Sturmian bounds for BeLi₄H₃¹⁸⁺ as a piece of the square lattice

Nuclei 1–8, of charges 3, 3, 1, 1, 4, 1, 3, 3, are fixed in the xy plane at (0,0), (1,0), (1,1), (1,2), (2,1), (2,2), (3,2) and (3,3), in units of 0.5. An electron in ℝ³, at distances r₁, …, r₈ from them, has H = −½Δ − 3/r₁ − 3/r₂ − 1/r₃ − 1/r₄ − 4/r₅ − 1/r₆ − 3/r₇ − 3/r₈ in atomic units. We enclose its ground energy E.

Bounds are rounded outwards (lower ones down, upper ones up), and the ratios Mv/v up for E's lower bound and down for its upper one. Gaps and percentages of −E come from the printed bounds.

The point group C₂v makes the sites within {1,8}, {2,7} and {3,6} equivalent. The table gives the distances Rᵢⱼ, the potential of the other charges Zⱼ, and ⟨H⟩ (rounded up) in each nucleus's own 1s orbital. Distances, overlaps and matrices are shown rounded, but used unrounded.
site | to 1 | to 2 | to 3 | to 4 | to 5 | to 6 | to 7 | to 8 | Σ Zⱼ/Rᵢⱼ | 1s energy
1 | 0 | 0.5 | 0.707 | 1.12 | 1.12 | 1.41 | 1.80 | 2.12 | 15.7 | −19.3
2 | 0.5 | 0 | 0.5 | 1 | 0.707 | 1.12 | 1.41 | 1.80 | 19.3 | −22.5
3 | 0.707 | 0.5 | 0 | 0.5 | 0.5 | 0.707 | 1.12 | 1.41 | 26.5 | −14.8
4 | 1.12 | 1 | 0.5 | 0 | 0.707 | 0.5 | 1 | 1.12 | 21.0 | −14.1
5 | 1.12 | 0.707 | 0.5 | 0.707 | 0 | 0.5 | 0.707 | 1.12 | 19.3 | −26.9
Site 5 gives E ≤ −26.9, and merging all 19 units of charge gives E ≥ −180.5.

In the inner product of −½Δ + k²/2, k/rᵢ = Σₙ Pᵢₙ/n, where Pᵢₙ projects on the n² Sturmians of shell n about site i (hydrogen orbitals, all with exponent k). So H ≥ −k²/2 exactly when K = Σ ZᵢPᵢₙ/n is at most k (Birman–Schwinger). Past shell N, replacing 1/n by 1/(N+1) raises K and gives a lower bound on E, while replacing it by 0 gives an upper bound. As Σₙ Pᵢₙ = 1, either leaves a finite matrix.

For N = 1, K ≤ 9.5 + ½Σ ZᵢPᵢ₁, and that sum's nonzero eigenvalues are those of Mᵢⱼ = S(Rᵢⱼ)Zⱼ, with the overlap S(R) = (1+kR)e^(−kR). For a positive v, the top one lies between the least and greatest (Mv)ᵢ/vᵢ (Collatz–Wielandt). At k = 11.7, S(0.5) = 0.020, S(0.707) = 0.0024 and the rest are under 0.0005. Here are M, with its columns summed over equivalent sites, and a v:
M | 1,8 | 2,7 | 3,6 | 4 | 5 | v | Mv/v
1 | 3.000 | 0.059 | 0.002 | <0.001 | <0.001 | 1 | 3.062
2 | 0.059 | 3.000 | 0.020 | <0.001 | 0.009 | 1 | 3.089
3 | 0.007 | 0.059 | 1.002 | 0.020 | 0.079 | 1 | 1.168
4 | <0.001 | 0.001 | 0.039 | 1 | 0.009 | 1 | 1.050
5 | <0.001 | 0.014 | 0.039 | 0.002 | 4 | 1 | 4.057
So K ≤ 9.5 + 4.057/2 ≤ 11.7, and E ≥ −68.445.
For the upper bound, K ≥ Σ ZᵢPᵢ₁. At k = 4.8, S(0.5) = 0.308, S(0.707) = 0.148, S(1) = 0.048, S(1.12) = 0.030, S(1.41) = 0.0088, S(1.80) = 0.0017 and the rest are under 0.0005. Here are M, with its columns summed over equivalent sites, and a v:
M | 1,8 | 2,7 | 3,6 | 4 | 5 | v | Mv/v
1 | 3.001 | 0.930 | 0.156 | 0.030 | 0.119 | 1 | 5.680
2 | 0.930 | 3.026 | 0.338 | 0.048 | 0.590 | 2 | 5.033
3 | 0.469 | 1.015 | 1.148 | 0.308 | 1.234 | 2 | 5.018
4 | 0.178 | 0.286 | 0.617 | 1 | 0.590 | 1 | 5.345
5 | 0.178 | 0.885 | 0.617 | 0.148 | 4 | 4 | 4.832
So K reaches 4.832 ≥ 4.8, and E ≤ −11.52.

More shells, with k tuned, give these bounds in interval arithmetic. Only functions invariant under C₂v are needed, as the ground state is positive.
N | functions | tail 19/(N+1) | lower | upper | gap/(−E) | time
1 | 5 | 19/2 | −66.2 | −12.0 | 196% | 30 ms
2 | 18 | 19/3 | −40.9 | −16.7 | 87% | 20 ms
3 | 44 | 19/4 | −32.3 | −20.8 | 42% | 20 ms
4 | 86 | 19/5 | −29.5 | −23.7 | 21% | 30 ms
6 | 236 | 19/7 | −28.2 | −26.7 | 5.4% | 80 ms
8 | 500 | 19/9 | −27.90 | −27.44 | 1.7% | 0.2 s
12 | 1498 | 19/13 | −27.79 | −27.65 | 0.51% | 2.2 s
13 | 1869 | 19/14 | −27.78 | −27.67 | 0.40% | 3.3 s
From N = 8 to 13 the gap falls like N^−2.9. The upper bound passes site 5's −26.9 by N = 8. An uncertified Ritz calculation in 434 Gaussians gives −27.74.

A cut only misprices the weight beyond it. Here, uncertified, are the N = 13 trial state's weights ⟨Pᵢₙ⟩ in percent, the Gaussians' ⟨1/rᵢ⟩ = −∂E/∂Zᵢ, and the same derivative of the N = 2 lower bound.
site | n=1 | 2 | 3 | 4 | 5 | 6 | 7 | n>7 | ⟨1/rᵢ⟩ | at N=2
1 | 0.6 | 2.6 | 8.1 | 16.5 | 23.6 | 22.2 | 12.1 | 14.3 | 0.971 | 2.92
2 | 5.8 | 12.6 | 24.5 | 29.0 | 16.1 | 5.5 | 2.1 | 4.4 | 1.55 | 2.96
3 | 11.5 | 31.9 | 34.1 | 14.5 | 3.5 | 1.6 | 0.9 | 2.0 | 2.09 | 3.07
4 | 2.3 | 13.8 | 34.1 | 32.4 | 9.3 | 2.6 | 1.6 | 3.9 | 1.50 | 2.94
5 | 60.1 | 27.0 | 8.6 | 2.8 | 0.9 | 0.2 | 0.2 | 0.2 | 3.75 | 8.70
So ⟨−½Δ⟩ ≈ −27.74 + 6×0.971 + 6×1.55 + 2×2.09 + 1.50 + 4×3.75 ≈ 8.1. Cutting only some sites from 8 shells to 2 drops the lower bound from −27.90 to −33.04 for {1,8} (19% of −E), −30.59 for {2,7} (9.7%), −28.22 for {3,6} (1.2%), −28.22 for {4} (1.2%) and −28.05 for {5} (0.54%).

Taking one nucleus away, with the others fixed, releases its repulsion less the rise in E:
removed | N | new E | repulsion lost | net energy released
1 | 8 | [−25.14, −24.84] | [47.01, 47.02] | [44.07, 44.49]
2 | 8 | [−23.98, −23.58] | [58.01, 58.02] | [53.81, 54.33]
3 | 8 | [−25.94, −25.48] | [26.46, 26.47] | [24.16, 24.74]
4 | 11 | [−26.34, −26.16] | [21.02, 21.03] | [19.40, 19.70]
5 | 11 | [−18.84, −18.65] | [77.06, 77.07] | [67.93, 68.24]
Losing nucleus 5 provably releases most among these.